Is there a gap in a qutrit chain with the move 11 ↔ 20?

Each site of an infinite chain has the states |0⟩, |1⟩, |2⟩, and H = Σhᵢ, where hᵢ acts on 2 consecutive sites as P₁ + P₂, with orthogonal projectors on
P₁: 2|11⟩ − |20⟩
P₂: |12⟩
Bound Δ, the infimum of the positive spectrum over all finite defects and domain walls between zero-energy states.

All bounds are rounded outwards (lower ones down, upper ones up). The percentage width comes from the printed bounds.

The moves conserve the count N(1) + 2N(2). Up to period 3, the repeating patterns on which no term acts are 0, 2, 01, 001 and 021.

Upper bounds. H maps a finite defect in such patterns only to other shapes and positions of it, and any positive level among these is at least Δ. A search of thousands of defects for low levels gave these examples:
- …222 000… and …222 11 000… form a closed class, which stays in place. On it 5H = [[1,−2], [−2,4]]. Here there is 1 zero mode, and the next level is 1.
- …222 0 222… and …222 11 222… form a closed class, which stays in place. On it 5H = [[1,−2], [−2,9]]. Here the lowest level is (5 − 2√5)/5 ≤ 0.1056.
- …000 12 000…, …000 111 000… and …000 201 000… form a closed class, which stays in place. On it 5H = [[6,−2,0], [−2,8,−2], [0,−2,1]]. Here the lowest level is (5 − √21)/5 ≤ 0.0834849.

On 3 sites, h₁+h₂ splits the strings on which it acts into connected classes:
011 020 (and 2 more with this spectrum): [[4,−2], [−2,1]]/5, eigenvalues 0, 1
012 (and 3 more with this spectrum): 1
111 120 201: [[8,−2,−2], [−2,6,0], [−2,0,1]]/5, characteristic polynomial (x − 1)(25x² − 50x + 4), eigenvalues (5 − √21)/5, 1, (5 + √21)/5
112 202: [[9,−2], [−2,1]]/5, characteristic polynomial 5x² − 10x + 1, eigenvalues (5 − 2√5)/5, (5 + 2√5)/5

Lower bounds. Let εₘ be the least nonzero level of m consecutive terms with open ends. Terms more than 1 apart commute, so their products are ≥ 0, and ‖h‖ ≤ 1. Squaring the block and adding its translates, as Knabe did, then gives Δ ≥ (mεₘ − 1)/(m − 1), which no length below makes positive. Gosset and Mozgunov's weights j(m + 1 − j) on the terms give (ε₇ − 1/12) at m = 7. More flexibly, a semidefinite program makes Σᵢⱼhᵢhⱼ/(m − |i − j|) − γΣhᵢ/m + Y⊗1 − 1⊗Y ≥ 0 on the block, where Y acts on the excited states of m − 1 terms, within each class of strings that they connect. Over all translates Y cancels and only distant products are missing, so H² ≥ γH and Δ ≥ γ.
m | largest matrix | εₘ ≥ | in the class of | Gosset–Mozgunov | unknowns in Y | γ | seconds
2 | 3 | 0.0834 | 111 | none | 2 | fails (≈ −0.82) | 0.02
3 | 5 | 0.0834 | 0111 | none | 16 | 0.0834848 | 0.1
4 | 8 | 0.0834 | 00111 | none | – | not run | 0.04
5 | 13 | 0.0834 | 000111 | none | – | not run | 0.1
6 | 21 | 0.0834 | 0000111 | none | – | not run | 0.3
7 | 34 | 0.0834 | 00000111 | 0.0000666 | – | not run | 0.6

What mattered at m = 3. Each version of that inequality is limited by a worst block state (uncertified), whose products at distance 0, 1, … add up to about the best γ, in units of its energy. With Y = 0 it has 17, 50, 33% of its energy on successive terms (averaged over degenerate states), whereas Y forces equal shares.
version | % of its energy in the leading parts of h | products by distance | γ
Y = 0 | P₁: 88, P₂: 12 | 1.000, −1.375, ≈0 | none
no products beyond distance 1 | P₂: 51, P₁: 49 | 1.0000, −0.9347 | 0.0652
full | P₁: 88, P₂: 12 | 1.0000, −0.9165, ≈0 | 0.0834848

So 0.0834848 ≤ Δ ≤ 0.0834849, a width of under 0.001% of the upper bound.